⁷³Ni in the p3/2–f5/2–p1/2–g9/2 shell model with pairing and quadrupole forces, spin 1/2

⁷³Ni is modelled as 17 neutrons outside an inert ⁵⁶Ni core, in the finite basis of the orbits 1p3/2, 0f5/2, 1p1/2 and 0g9/2 at ε = 0, 0.8, 1.1 and 3.5 MeV. They interact only through pairing of time-reversed states, with G = 0.3 MeV (so that a J = 0 pair in one orbit gains (j + ½)G), and the force −0.05 MeV·(r₁r₂/b²)² P₂(cos θ₁₂) between distinct nucleons, for oscillator orbitals of length b. Bound E, the lowest of the 103 levels with spin I = 1/2 and either parity.

After allowing for any numerical error, bounds are rounded outwards (lower ones down, upper ones up). Gaps come from the printed numbers, and each set of other percentages is rounded to sum to 100%, counting any unlisted rest.

Some diagonal elements of the interaction V, in MeV:
f5/2–f5/2, J = 0, 2, 4: −1.13, −0.02, 0.12
f5/2–p1/2, J = 2, 3: −0.03, 0.14
f5/2–g9/2, J = 2…7: −0.24, −0.08, 0.06, 0.15, 0.11, −0.13
p1/2–p1/2, J = 0: −0.30
p1/2–g9/2, J = 4, 5: 0, 0
g9/2–g9/2, J = 0, 2, 4, 6, 8: −1.87, −0.24, −0.01, 0.18, 0.07
Between J = 0 pairs in p3/2, f5/2, p1/2, g9/2, V ≈ [−0.80, −0.78, −0.71, −0.95; −0.78, −1.13, −0.76, −1.16; −0.71, −0.76, −0.30, −0.67; −0.95, −1.16, −0.67, −1.87].

Average over all determinants of (p3/2)⁴ (f5/2)⁶ (p1/2)² (g9/2)⁵. Pair counts times means of the unrounded V are 6·(−0.0325) for p3/2–p3/2, 24·0.0100 for p3/2–f5/2, 8·0.1013 for p3/2–p1/2, 15·(−0.0137) for f5/2–f5/2, 12·0.0700 for f5/2–p1/2, 1·(−0.3000) for p1/2–p1/2 and 10·0.0074 for g9/2–g9/2, with a mean of 0 for the other 60 pairs. With Σε = 24.5, this centroid, taken without regard to spin, is 25.76.

H is the sum over 136 pairs of V + (ε₁ + ε₂)/16, whose lowest eigenvalues are at least −3.522 (J = 0⁺), −0.289 (J = 2⁺), −0.187 (J = 0⁺), −0.101 (J = 1⁺), −0.089 (J = 0⁺), −0.041 (J = 2⁺) and −0.020 (J = 4⁺). So E ≥ 136·(−3.522) ≥ −479.00. By Sasaki's bound one pair state holds at most (17 − 1)/2 = 8 pairs, so filling the multiplets gives E ≥ 8·(−3.522) + 40·(−0.289) + 8·(−0.187) + 24·(−0.101) + 8·(−0.089) + 40·(−0.041) + 8·(−0.020) ≥ −46.17.

Minimizing ⟨H⟩ over two-body density matrices that obey necessary conditions gives a lower bound. Coupled to good angular momentum, the matrix has 65 entries, with ⟨I²⟩ = 3/4. D, Q and G require ⟨O†O⟩ ≥ 0 for O = aa, a†a† and a†a, and T1 and T2 require ⟨O†O + OO†⟩ ≥ 0 for a†a†a† and a†a†a, in blocks labelled by the rank and parity of O. Where a row's optimum clearly violates a block not yet imposed, one is named.
conditions | blocks, largest size | E ≥ | gap | violated eigenvalue | time
D | 13, 6 | −273.59 | 17825% | G(1⁺): −23 | 20 ms
DQ | 26, 6 | 7.23 | 1010% | G(1⁺): −0.88 | 40 ms
DG | 29, 9 | 20.04 | 243% | Q(2⁺): −0.35 | 70 ms
DQG | 42, 9 | 21.36 | 163% | T2(3/2⁺): −0.22 | 90 ms
+T1 | 63, 16 | 21.44 | 159% | T2(3/2⁺): −0.096 | 0.2 s
+T2 | 88, 50 | 21.63 | 147% | – | 0.8 s
From above, diagonalization in the better parity sector (1,164 states, 0.2 s) gives 24.09. So 21.63 ≤ E ≤ 24.09 MeV, with the lower bound from the +T2 row, whose own certificate isn't printed. Gaps to that upper bound are shares of 1.67 MeV, the trial state's gain below the centroid.

In the trial state, the DQG certificate's squares make up its gap of 2.73 MeV (G 91%, Q 9%). Of its 16 G blocks, these matter most. Listed, from unrounded values, are the lowest eigenvalue at the DQ optimum, the MeV lost if the block is dropped, its squares' value in the trial state, and the main transitions in its leading square.
block | eigenvalue | loss | value | transitions
(1⁺) | −0.88 | 0.12 | 0.51 | 32% f5/2→p3/2, 30% p3/2→p3/2, 22% p3/2→f5/2
(3⁺) | −0.58 | 0.047 | 0.53 | 34% p1/2→f5/2, 24% f5/2→f5/2, 17% f5/2→p1/2
(4⁻) | −0.47 | 0.026 | 0.50 | 73% g9/2→p3/2, 15% g9/2→p1/2, 6% g9/2→f5/2
(3⁻) | −0.32 | 0.023 | 0.03 | 76% g9/2→p3/2, 20% g9/2→f5/2
(2⁻) | −0.31 | 0.012 | 0.01 | 94% g9/2→f5/2, 6% f5/2→g9/2
(5⁻) | −0.47 | 0.0068 | 0.49 | 40% g9/2→p1/2, 31% g9/2→f5/2, 22% g9/2→p3/2

The orbits' occupations (uncertified), and the number of pairs in the fullest J = 0 state:
optimum | p3/2 | f5/2 | p1/2 | g9/2 | pairs
DQ | 3.43 | 5.19 | 1.41 | 6.96 | 7.00
DQG | 3.88 | 5.74 | 1.84 | 5.54 | 2.14
+T1 | 3.86 | 5.69 | 1.81 | 5.64 | 2.19
+T2 | 3.88 | 5.73 | 1.85 | 5.54 | 2.14
diagonalization | 3.92 | 5.83 | 1.03 | 6.22 | 1.92

The lowest level of each of these spins, with the same H, has these two lower bounds and upper bound:
I | DQG | +T2 | E ≤
1/2 | 21.36 | 21.63 | 24.09
3/2 | 21.41 | 21.70 | 25.38
5/2 | 21.48 | 21.83 | 24.74
7/2 | 21.59 | 22.01 | 24.68
9/2 | 21.73 | 22.25 | 23.05
11/2 | 21.90 | 22.54 | 25.15
13/2 | 22.10 | 22.89 | 24.88
These figures can't order I = 1/2, 3/2, 5/2, 7/2, 11/2 or 13/2 against I = 9/2.